Torsional levels of isobutyryl chloride

Let φ be the O–C–C–H dihedral angle of isobutyryl chloride (SMILES CC(C)C(=O)Cl). In cm⁻¹, on 2π-periodic functions,

H = −F d²/dφ² + V, F = 0.464, V = 397 + 181 cos φ − 229 cos 2φ − 274 cos 3φ + 67 cos 4φ − 11 cos 5φ.

V was fitted to MP2/def2-TZVP energies along a relaxed scan (rms error 4 cm⁻¹), and F to the inverse reduced moment of inertia; the rounded numbers define H. Let E₀ < E₁ < … be the levels whose states are even in φ. Bound the ground level E₀ and the spacings above it, and find what they prove about the shape of isobutyryl chloride. All claims are about this model, not about experiment.

Bounds, including derived ones, the tabulated min U and any figure marked "at least" or "at most", are rounded outwards (lower ones down, upper ones up). Percentages come from the printed numbers.

Between 0° and 180°, V peaks at 69° (872.6) and 180° (339.0). The well at 0° has V = 131.000 and V″ = 2404.00, so its harmonic quantum is √(2·0.464·2404.00) = 47.233 and its harmonic ground level 154.617. The well at 136° has V = 0.184 and V″ = 3102.33, so its harmonic quantum is √(2·0.464·3102.33) = 53.656 and its harmonic ground level 27.012.

For any S(φ), Barta's inequality with exp S gives E₀ ≥ min U, where U = V − 0.464(S″ + S′²). A cosine series S makes U a polynomial in cos φ, whose minimum is checked by Sturm's theorem.

S = −26 cos φ − 9 cos 2φ gives U ≈ 165.0 − 48.2 cos φ − 88.9 cos 2φ − 56.8 cos 3φ + 142.2 cos 4φ − 11.0 cos 5φ, with the minima 11.9 at 35° and 8.3 at 136°.

S = −7.238 cos φ + 5.67 cos 2φ + 7.18 cos 3φ gives a U with the minima 23.10 at 24°, 22.86 at 115° and 22.80 at 137°.

S = −10.893 cos φ − 3.735 cos 2φ − 0.357 cos 3φ − 3.17 cos 4φ gives a U with the minima 26.456 at 18°, 25.748 at 130° and 25.739 at 140°.

cosines in S | best min U found | distance to the upper bound 26.624410, relative to the zero-point energy 26.4 | time
1 | 0.1 | 100% | 60 ms
2 | 8.2 | 70% | 90 ms
3 | 22.7 | 15% | 100 ms
4 | 25.73 | 3.4% | 200 ms
6 | 26.37 | 0.96% | 300 ms
8 | 26.566 | 0.22% | 700 ms
12 | 26.6187 | 0.022% | 900 ms

Excited levels need another argument. Keep cos mφ for m ≤ M. Within the omitted waves H ≥ 0.464m², and only the first 5 of them couple back, so a finite matrix bounds every level from below. That floor passes E₃ only from m ≈ √(154.4/0.464) = 18.2. The upper ends are Ritz values, and the results after this table use M = 48. Rows that would repeat the one above are left out.

M | E₀ | E₃ | time
6 | [−89, 60] | [45, 308] | 7 ms
12 | [−41, 31] | [45, 189] | 10 ms
18 | [26.22, 26.78] | [94, 155] | 20 ms
24 | [26.6179, 26.6276] | [154.4243, 154.4299] | 20 ms
30 | [26.624402, 26.624424] | [154.429237, 154.429242] | 30 ms
36 | [26.624409, 26.624410] | [154.429240, 154.429241] | 40 ms

In this table Barta's bound with 4 cosines is passed at M = 18. The lowest harmonic level, 27.012, is too high by at least 0.38.

With E₁ in [78.6467, 78.6468], the spacing E₁ − E₀ is 52.022 to 52.023. The same truncation works in the other sector, where the bounds are subtracted before rounding. Among sin mφ, the lowest level is at most 3×10⁻⁹ above E₀. E₀ is about 312.4 below the lowest peak, at 180°.

Which levels belong to the well at 0°? A Ritz vector's residual, over the certified distance to the neighbouring levels, bounds the error in any probability (Davis–Kahan), here by 6×10⁻⁶. The weights from 0° to 69°, with its symmetric images, are:

level | energy | weight
E₀ | [26.624409, 26.624410] | ≤ 0.001
E₁ | [78.6467, 78.6468] | ≤ 0.001
E₂ | [128.9209, 128.9210] | ≤ 0.001
E₃ | [154.429240, 154.429241] | ≥ 0.999

So E₃ is the first of these levels to lie mostly in that range, and it is below the well's rim, 872.6. That conformer of isobutyryl chloride is 127.80 to 127.81 cm⁻¹ above the ground level. Against the well at 136°, the minima alone would say 130.82, and the harmonic levels 127.61.

Gaps and ratios use the printed bounds unless stated. Intermediate decimals and uncertified values are each rounded from full precision, but the harmonic levels and the differences between wells use the printed ones.